Three-photon Rabi model: can a converged truncation be trusted?

A doublet (σz = ±1, σ₊ = σ₋† = |↑⟩⟨↓|) couples to an untruncated oscillator a. In units of a's quantum,
H = a†a + 1.5σz + 0.04(a³ + a†³)(σ₊ + σ₋).
Among the states that H connects to |0,↓⟩ (no quanta), the lowest level seems to settle when a few are kept. Is that plateau the sector's ground energy?

Bounds are rounded outwards (lower ones down, upper ones up).

a³σ₊ annihilates |0,↓⟩, and a†³σ₊ and a†³σ₋ alternately generate |0,↓⟩, |3,↑⟩, |6,↓⟩, |9,↑⟩, |12,↓⟩, …. In this chain d(n) = ⟨n|H|n⟩ and β(n) = ⟨n−1|H|n⟩², counting sites from 0.
|6j,↓⟩: d(2j) = 6j − 1.5, β(2j) = 0.0016(6j)(6j−1)(6j−2).
|6j+3,↑⟩: d(2j+1) = (6j+3) + 1.5 = 6j + 4.5, β(2j+1) = 0.0016(6j+3)(6j+2)(6j+1).
Thus d = −1.5, 4.5, 4.5, 10.5, 10.5, 16.5, 16.5, 22.5, … and β = 0, 0.0096, 0.192, 0.8064, 2.112, 4.368, 7.8336, 12.768, ….

Cut after sites 1, 2, 3, 4, 6 and 8, the chain gives the upper bounds −1.50159957, −1.50160814, −1.50160824, −1.50160824, −1.50160824 and −1.50160824.

Further along, a flat wave of alternating sign has about this energy:
n | (d(n) + d(n+1))/2 | β(n+1) | β(n+2) | mean d minus both √β
2 | 7.5 | 0.8064 | 2.112 | 5.15
4 | 13.5 | 4.368 | 7.8336 | 8.61
10 | 31.5 | 52.3776 | 68.544 | 16.0
20 | 61.5 | 381.2256 | 439.296 | 21.0
40 | 121.5 | 2905.1616 | 3124.8 | 11.7
100 | 301.5 | 44069.2896 | 45395.712 | −121
200 | 601.5 | 349066.5696 | 354311.232 | −585
400 | 1201.5 | 2778645.1296 | 2799502.272 | −2139
1000 | 3001.5 | 43286452.8096 | 43416355.392 | −10167

Far out, d grows as 6j and √β as √0.3456·j^(3/2). Put the amplitudes 1, −1, … on the 2 sites from n = 2j, which have one link between them. The energy is (Σd − 2Σ√β)/2:
j | Σd | Σ√β ≥ | energy ≤
20 | 243 | 53.89 | 67.7
100 | 1203 | 590.81 | 10.7
200 | 2403 | 1666.92 | −465.4
400 | 4803 | 4708.89 | −2307.3
2000 | 24003 | 52594.51 | −40593.0
Its leading term is (0 − 2·√0.3456/2)j^(3/2) ≈ −0.588j^(3/2), which tends to −∞. So H has no lower bound in this sector, and −1.50160824 is not a ground-state energy.

Longer cuts give −1.50160824 after site 42, −17.8 after site 70 and −231 after site 140.